The hyperfine ground state of a trapped electron with 114 nuclei

A spin 1/2, S₁, has H = Σ A S₁·I (model values, MHz) with 6 × ³⁵Cl (I = 3/2, A = 24), 8 × ¹⁹F (I = 1/2, A = 15), 8 × ¹⁹F (I = 1/2, A = 10), 8 × ¹⁹F (I = 1/2, A = 8), 12 × ¹⁹F (I = 1/2, A = 6), 24 × ¹⁹F (I = 1/2, A = 5), 24 × ²³Na (I = 3/2, A = 4) and 24 × ³⁹K (I = 3/2, A = 1). Bound the lowest energy E₀.

Bounds are rounded outwards (lower ones down, upper ones up), term by term in the sums for δ. Errors come from the printed bounds.

E₀ is at least the sum of the minima of H's parts, and for spins a ≤ b a dot product lies between −a(b+1) and ab. Nucleus by nucleus, E₀ ≥ −6×24×(1/2)×(3/2 + 1) − 8×15×(1/2)×(1/2 + 1) − 8×10×(1/2)×(1/2 + 1) − 8×8×(1/2)×(1/2 + 1) − 12×6×(1/2)×(1/2 + 1) − 24×5×(1/2)×(1/2 + 1) − 24×4×(1/2)×(3/2 + 1) − 24×1×(1/2)×(3/2 + 1) = −672.

Call the groups' total spins S₂ to S₉. A star of bonds has no sign problem, so by Perron–Frobenius the ground state has each at its largest size, K = 6×3/2 = 9 for S₂, 8×1/2 = 4 for S₃, 8×1/2 = 4 for S₄, 8×1/2 = 4 for S₅, 12×1/2 = 6 for S₆, 24×1/2 = 12 for S₇, 24×3/2 = 36 for S₈ and 24×3/2 = 36 for S₉. Lieb–Mattis gives its total spin, S = |9 + 4 + 4 + 4 + 6 + 12 + 36 + 36 − 1/2| = 221/2. The collinear state gives E₀ ≤ −(1/2)×(24×9 + 15×4 + 10×4 + 8×4 + 6×6 + 5×12 + 4×36 + 1×36) = −312, and group by group E₀ ≥ −24×(1/2)×(9 + 1) − 15×(1/2)×(4 + 1) − 10×(1/2)×(4 + 1) − 8×(1/2)×(4 + 1) − 6×(1/2)×(6 + 1) − 5×(1/2)×(12 + 1) − 4×(1/2)×(36 + 1) − 1×(1/2)×(36 + 1) = −348.5.

Slice the couplings into nested layers, each with one coupling to a sum of spins S(…):
  9 S₁·S₂ ≥ −9×(1/2)×(9 + 1) = −45
  5 S₁·S(2,3) ≥ −5×(1/2)×(13 + 1) = −35
  2 S₁·S(2,3,4) ≥ −2×(1/2)×(17 + 1) = −18
  2 S₁·S(2,3,4,5) ≥ −2×(1/2)×(21 + 1) = −22
  S₁·S(2…6) ≥ −1×(1/2)×(27 + 1) = −14
  S₁·S(2…7) ≥ −1×(1/2)×(39 + 1) = −20
  3 S₁·S(2…8) ≥ −3×(1/2)×(75 + 1) = −114
  S₁·S(2…9) ≥ −1×(1/2)×(111 + 1) = −56
So E₀ ≥ −324.

For spin 1/2 and A > 0 the ground state has every group up and the central spin down, mixed with single flip-flops. Its energy is −ΣAK/2 − δ, where the secular equation reads δ = Σ A²K/(2ΣAK + 2δ − A). Here 2ΣAK = 1248 and A²K = 24²×9 = 5184, 15²×4 = 900, 10²×4 = 400, 8²×4 = 256, 6²×6 = 216, 5²×12 = 300, 4²×36 = 576, 1²×36 = 36. The right side falls with δ, so upper and lower bounds alternate, starting from half the largest A:
  δ ≤ 12 gives δ ≥ 5184/1248 + 900/1257 + 400/1262 + 256/1264 + 216/1266 + 300/1267 + 576/1268 + 36/1271 ≥ 4.153 + 0.715 + 0.316 + 0.202 + 0.17 + 0.236 + 0.454 + 0.028 = 6.274
  δ ≥ 6.274 gives δ ≤ 5184/1236.548 + 900/1245.548 + 400/1250.548 + 256/1252.548 + 216/1254.548 + 300/1255.548 + 576/1256.548 + 36/1259.548 ≤ 4.193 + 0.723 + 0.32 + 0.205 + 0.173 + 0.239 + 0.459 + 0.029 = 6.341
  δ ≤ 6.341 gives δ ≥ 5184/1236.682 + 900/1245.682 + 400/1250.682 + 256/1252.682 + 216/1254.682 + 300/1255.682 + 576/1256.682 + 36/1259.682 ≥ 4.1918 + 0.7224 + 0.3198 + 0.2043 + 0.1721 + 0.2389 + 0.4583 + 0.0285 = 6.3361
  δ ≥ 6.3361 gives δ ≤ 5184/1236.6722 + 900/1245.6722 + 400/1250.6722 + 256/1252.6722 + 216/1254.6722 + 300/1255.6722 + 576/1256.6722 + 36/1259.6722 ≤ 4.1919 + 0.7226 + 0.3199 + 0.2044 + 0.1722 + 0.239 + 0.4584 + 0.0286 = 6.337
So E₀ ≥ −(1248/4 + 6.337) = −318.337, and E₀ ≤ −318.3361.

From above, couple spins of sizes a and b to c (a ⊗ b → c), step by step. In a coupled state Sᵢ acts as gᵢS(X) (projection theorem), with g = 1 at first. Joining X to Y adds the energy G times the product S(X)·S(Y), where G = Σ A gᵢgⱼ over the bonds between them:
  Align S(2…8) to 75: g = 4/75 for spin 4, 2/25 for spin 6, 3/25 for spin 9, 4/25 for spin 12 and 12/25 for spin 36.
  S₁ with S(2…8), 1/2 ⊗ 75 → 149/2: product (5624.75 − 0.75 − 5700)/2 = −38, G = 24×(3/25) + 15×(4/75) + 10×(4/75) + 8×(4/75) + 6×(2/25) + 5×(4/25) + 4×(12/25) = 7.84, energy −297.92; g scales by (0.75 − 38)/5624.75 = −1/151 and 152/151.
  S(1…8) with S₉, 149/2 ⊗ 36 → 221/2: product (12320.75 − 5624.75 − 1332)/2 = 2682, G = 1×(−1/151) = −1/151, energy −2682/151.
So E₀ ≤ −297.92 − 2682/151 < −315.68, with S = 221/2.

Diagonalizing 9 states certifies −318.3366 ≤ E₀ ≤ −318.3365 MHz. Measured from the upper end, and relative to the 6.3365 that it gains below the collinear state, the errors are 5581% for nuclei, 476% for groups, 89% for layers, <0.01% for δ's lower bound on E₀ and 42% for the coupled state. At total Sᶻ = 221/2, ⟨Sᶻ⟩ ≈ −0.490 for S₁, 8.993 for S₂, 3.999 for S₃, 3.999 for S₄, 4.000 for S₅, 6.000 for S₆, 12.000 for S₇, 35.999 for S₈ and 36.000 for S₉.